Lehmann's bounds on three ¹Σg⁺ levels of BeHe₂⁶⁺ (line, R = 0.6 bohr)

Two electrons move in the continuum around fixed nuclei: He(1), Be and He(2) lie on a line in that order, with spacing R, where R = 0.6. In atomic units Ĥ = h₁ + h₂ + 1/r₁₂, with h = −∇²/2 − 2/r_He(1) − 4/r_Be − 2/r_He(2). Energies omit the nuclear repulsion, 2·8/0.6 + 4/1.2 = 30. The point group is D∞h, of whose rotations about the z axis only multiples of 45° are used to sort the states. In the sector ¹Σg⁺ (totally symmetric), the levels are E₀ ≤ E₁ ≤ …, with each multiplet counted once. Enclose the lowest few together.

Energy bounds are rounded outwards (lower ones and ρ down, upper ones up), and certified gaps are rounded up. Heights above E₀ and their percentages come from the printed bounds.

The states of h below −1.59 are counted by the eigenvalues above 1 of its Birman–Schwinger kernel. Expanding that in 1950 Sturmians, with a bound on the rest, shows that eigenvalue number 31 is at most 0.93, so there are only 30: 6×σg + 4×σu + 4×πu + 2×πg + 2×δg + δu + φu. Gaussian orbitals |i⟩ approximate those, and 3×σg + πg + 2×πu + δg + 2×σu more allow for correlation. Bounds on their residuals prove h ≥ Σ eᵢ|i⟩⟨i| − 1.59(1 − P), where P projects on all 43. These are the main ones used below, with their radius about the centre of charge, their mean inverse distance from each kind of centre (which shows where they sit) and their e:

orbital | √⟨r²⟩ | ⟨1/r_He(1)⟩ | ⟨1/r_Be⟩ | e
1σg | 0.413 | 1.71 | 4.07 | −14.654
1σu | 0.768 | 1.98 | 1.62 | −8.338
2σg | 1.03 | 1.38 | 1.76 | −6.068
3σg | 1.3 | 1.10 | 0.97 | −4.108
4σg | 2.2 | 0.63 | 0.78 | −2.891
5σg | 2.6 | 0.57 | 0.52 | −2.195
6σg | 3.7 | 0.38 | 0.45 | −1.704

Without repulsion a configuration has its bare energy, the sum of its e. A state with an electron outside P is only known to lie above −14.654 − 1.59 = −16.244, a ceiling on every bound from these orbitals. Bazley's projection restores part of the repulsion: by Cauchy–Schwarz, 1/r₁₂ is at least the operator that is (Q r₁₂ Q)⁻¹ on a set Q of configurations and 0 elsewhere, so that replacement lowers every level.

Alone in Q, a configuration is lifted by 1/⟨r₁₂⟩, which is less than its true ⟨1/r₁₂⟩, while the others stay at their bare energies. The lowest few are:

sector | configuration | bare | ⟨r₁₂⟩ | bare + 1/⟨r₁₂⟩ | ⟨1/r₁₂⟩
¹Σg⁺ | (1σg)² | −14.654 − 14.654 = −29.308 | 0.5253 | −27.40 | 2.57
¹Σg⁺ | 1σg 2σg | −14.654 − 6.068 = −20.722 | 0.9992 | −19.72 | 1.54
¹Σg⁺ | 1σg 3σg | −14.654 − 4.108 = −18.762 | 1.251 | −17.96 | 0.992
¹Σg⁺ | 1σg 4σg | −14.654 − 2.891 = −17.545 | 2.054 | −17.06 | 0.702
¹Σg⁺ | 1σg 5σg | −14.654 − 2.195 = −16.849 | 2.492 | −16.45 | 0.524
¹Σg⁺ | (1σu)² | −8.338 − 8.338 = −16.676 | 0.9743 | −15.65 | 1.46
¹Σg⁺ | 1σg 6σg | −14.654 − 1.704 = −16.358 | 3.487 | −16.07 | 0.414

That projection supplies a ρ ≤ Eₙ. Take the lowest n Ritz functions ψ of K correlated Gaussians, with upper bounds λ and residuals r = (Ĥ − λ)ψ. If their matrix of (Ĥ − x)(Ĥ − ρ) has k negative eigenvalues, then at least k levels lie between x and ρ, so Eₙ₋ₖ > x. That is Lehmann's bound. Even with half its kinetic energy, h is certified to stay above −24. So with T the electrons' kinetic energy and any s > 0, Ĥ + c ≥ (T + s)/2 for c = 48 + s/2. Dividing the product by Ĥ + c gives a weighted bound, in which (ρ + c)μ takes the place of ‖r‖² when x is near λ, for a certified μ ≥ 2⟨r|(T + s)⁻¹|r⟩. For comparison, "one by one" estimates the gap from applying that to single functions from the top down, each taking as its ρ the better of the result for the level above and Bazley's bound on it.

¹Σg⁺ has 9·10/2 (σg⊗σg) + 6·7/2 (σu⊗σu) + 6·7/2 (πu⊗πu) + 3·4/2 (πg⊗πg) + 3·4/2 (δg⊗δg) + 1·2/2 (δu⊗δu) + 1·2/2 (φu⊗φu) = 101 configurations. With Q made from the lowest orbitals:

orbitals | size of Q | E₀ ≥ | E₁ ≥ | E₂ ≥ | E₃ ≥
1 | 1 | −27.405 | −20.722 | −18.762 | −17.545
2 | 2 | −27.381 | −20.722 | −18.762 | −17.545
4 | 3 | −27.366 | −20.722 | −18.762 | −17.545
5 | 5 | −27.274 | −19.613 | −18.762 | −17.545
8 | 9 | −27.273 | −19.608 | −17.942 | −17.545
13 | 14 | −27.262 | −19.606 | −17.941 | −17.545
18 | 29 | −27.243 | −19.558 | −17.912 | −17.012
30 | 49 | −27.231 | −19.543 | −17.912 | −16.989
37 | 67 | −27.207 | −19.525 | −17.883 | −16.982
43 | 101 | −27.032 | −19.371 | −17.854 | −16.912

Take n = 3, ρ = −16.912, s = 10 and c = 53. In brackets is each Ritz value's gap to its weighted lower bound, with both rounded outwards:

K | λ₀ | λ₁ | λ₂ | seconds
12 | −26.771 (1.287) | −19.140 (8.323) | −17.647 (5.353) | 0.9
24 | −26.849 (0.194) | −19.253 (2.607) | −17.773 (2.330) | 1.9
48 | −26.867 (0.029) | −19.283 (0.160) | −17.828 (0.561) | 4.8
96 | −26.8703 (0.0032) | −19.287 (0.020) | −17.834 (0.067) | 13
192 | −26.87063 (0.00030) | −19.2874 (0.0019) | −17.8352 (0.0089) | 46
384 | −26.870661 (0.000049) | −19.28749 (0.00027) | −17.8353 (0.0013) | 190

At K = 384, the certified gaps compare with the estimates from the matrix's diagonal alone:

level | ‖r‖²/(ρ − λ) | unweighted gap | μ(ρ + c)/(ρ − λ) | weighted gap | one by one
E₀ | 1.33/9.958661 ≈ 0.13 | 0.14 | 1.32×10⁻⁵·36.088/9.958661 ≈ 4.8×10⁻⁵ | 0.000049 | 5.9×10⁻⁵
E₁ | 1.21/2.37549 ≈ 0.51 | 0.51 | 1.76×10⁻⁵·36.088/2.37549 ≈ 0.00027 | 0.00027 | 0.00043
E₂ | 1.33/0.9233 ≈ 1.4 | 1.5 | 3.12×10⁻⁵·36.088/0.9233 ≈ 0.0012 | 0.0013 | 0.0012

level | leading configurations (uncertified) | best enclosure | height above E₀
E₀ | (1σg)² 98% | [−26.870710, −26.870661] | —
E₁ | 1σg 2σg 95% | [−19.28776, −19.28749] | [7.582901, 7.583220] (±0.0021%)
E₂ | 1σg 3σg 97% | [−17.8366, −17.8353] | [9.034061, 9.035410] (±0.0075%)